Two protons and two neutrons in the 0d5/2 shell with pairing and a quadrupole force: bounds on the lowest I = 6, T = 0 level

Two protons and two neutrons occupy one j = 5/2 orbit, a finite basis of 12 states, as in the simplest model of ²⁰Ne on a ¹⁶O core. In MeV,
H = −2 n₀ − 0.66 n₁ − 0.1 n₂ + 0.41 n₃ + 0.5 n₄ − 0.36 n₅,
where n_J counts the pairs of angular momentum J = 0, …, 5 (isospin 1 for even J, 0 for odd). The pair energies are those of a quadrupole–quadrupole attraction, rounded, with a further 1 MeV of attraction for J = 0. Bound E, the lowest of the two levels with total spin I = 6 and isospin T = 0.

Bounds are rounded outwards (lower ones down, upper ones up), and the certificate's collected terms down. Gaps and percentages come from the printed numbers.

⟨H⟩ depends only on the mean n_J ≥ 0, so minimizing it under any conditions that every state obeys bounds E from below. There are 4·3/2 = 6 pairs, so E ≥ 6·(−2) = −12. Written as a sum over pairs, T² fixes Y = n₀ + n₂ + n₄ at T(T + 1)/2 + 3·4·2/8 = 3. Likewise I² fixes X = 2 n₁ + 6 n₂ + 12 n₃ + 20 n₄ + 30 n₅ at I(I + 1) + 4·2·j(j + 1) = 42 + 70 = 112. These sum rules give −4.33, at n₀ = 19/10, n₄ = 11/10 and n₅ = 3.

The square of the rank-k multipole operator (k = 2, …, 5) can't be negative. Recoupled into pairs, it is G_k = 4 + 2 Σ R_k(J) n_J ≥ 0, with R_k(J) = −6(−1)^J{5/2 5/2 J; 5/2 5/2 k} (a 6j symbol). The isovector one (k ≥ 1) is G′_k = 12 + 2 (Σ_(J even) − 3 Σ_(J odd)) R_k(J) n_J ≥ 0. The SO(5) quasi-spin Casimir gives n₀ = [(4 − v)(14 − v)/4 + t(t + 1)]/6 at seniority v and reduced isospin t. State counting allows (v, t) = (4, 0), so n₀ = 0.

Of these 10 inequalities the minimum violates three. Each step imposes the violated one that raises the bound most.
1. Imposing n₀ ≤ 0 gives E ≥ −1.21, at n₂ = 19/7, n₄ = 2/7 and n₅ = 3. In its place, G′₁ (which was −4.3) would give −3.25 and G₃ (which was −0.081) would give −4.30.
2. G′₁ = 12 − (70 n₀ − 186 n₁ + 46 n₂ − 66 n₃ − 10 n₄ + 150 n₅)/35 is −4.34 there. Imposing G′₁ ≥ 0 gives E ≥ −0.91, at n₁ = 19/56, n₂ = 57/28, n₄ = 27/28 and n₅ = 149/56.
Now all 10 hold. For a certificate, subtract the conditions with rounded multipliers, collect terms, and give all 6 pairs the lowest coefficient:
H ≥ H − 1.643 (−n₀) − 0.07031 G′₁ − 0.8868 (Y − 3) − 0.03482 (X − 112)
≥ 5.716 − 1.104 n₀ − 1.104 n₁ − 1.104 n₂ − 0.141 n₃ − 1.104 n₄ − 1.104 n₅
≥ 5.716 − 6·1.104 ≥ −0.91.
Leaving out one group at a time, the linear program falls to −3.25 without seniority and to −1.21 without the G′_k, and can spare the even-rank G_k or the odd-rank G_k.

Trial states in this sector bound E from above. The best I = 6, T = 0 vector in 5 determinants (5 ms), with n_J ≈ 0, 0.38, 1.35, 0.47, 1.65, 2.15, gives E ≤ −0.14. (A state of greatest G₂ does as well, to two decimals.) The best vector's excess of 0.77 MeV over −0.91 comes from the certificate's terms (multiplier times value in the unrounded state), led by 0.963·0.468 for n₃ (59%) and 0.07031·4.37 for G′₁ (40%). The other 1% is rounding.

For O of the form a†a†a† (T1) or a†a†a (T2), the three-body terms of O†O + OO† ≥ 0 cancel, which leaves 25 matrix conditions on the n_J, of size ≤ 6. Step 2 violates four, above all T2 at rank 3/2 and isospin 3/2. That one implies 35 n₀ + 126 n₁ + 31 n₂ + 142 n₃ + 73 n₄ − 108 n₅ ≥ 0, where step 2 has −111, and this cut alone gives −0.59. With all 25, a minimum (uncertified) has n_J ≈ 0, 0.48, 1.41, 0.27, 1.59, 2.25.
conditions | E ≥ | gap | time
sum rules | −4.33 | 168% | <1 ms
linear program | −0.91 | 31% | 1 ms
+ T1 | −0.91 | 31% | 20 ms
+ T2 | −0.37 | 9.2% | 40 ms
Gaps to the upper bound are shares of the 2.5 MeV spread of the pair energies. So −0.37 ≤ E ≤ −0.14 MeV, with the lower bound from the T2 row, whose own certificate isn't printed.

Nearby spins have these numbers of levels, two lower bounds and upper bound.
I | levels | linear program | + T1, T2 | E ≤
0 | 2 | −5.98 | −5.44 | −5.36
2 | 3 | −4.18 | −4.09 | −3.74
3 | 1 | −1.66 | −1.29 | 0.47
4 | 3 | −3.86 | −3.54 | −2.43
5 | 1 | −1.33 | −0.80 | 0.47
6 | 2 | −0.91 | −0.37 | −0.14
8 | 1 | 0.14 | 0.76 | 0.77
The lowest T = 0 level lies at or below −5.36. Run on all 7 possible spins, the linear program proves that it has I = 0, the least bound among the rest being −4.18 at I = 2.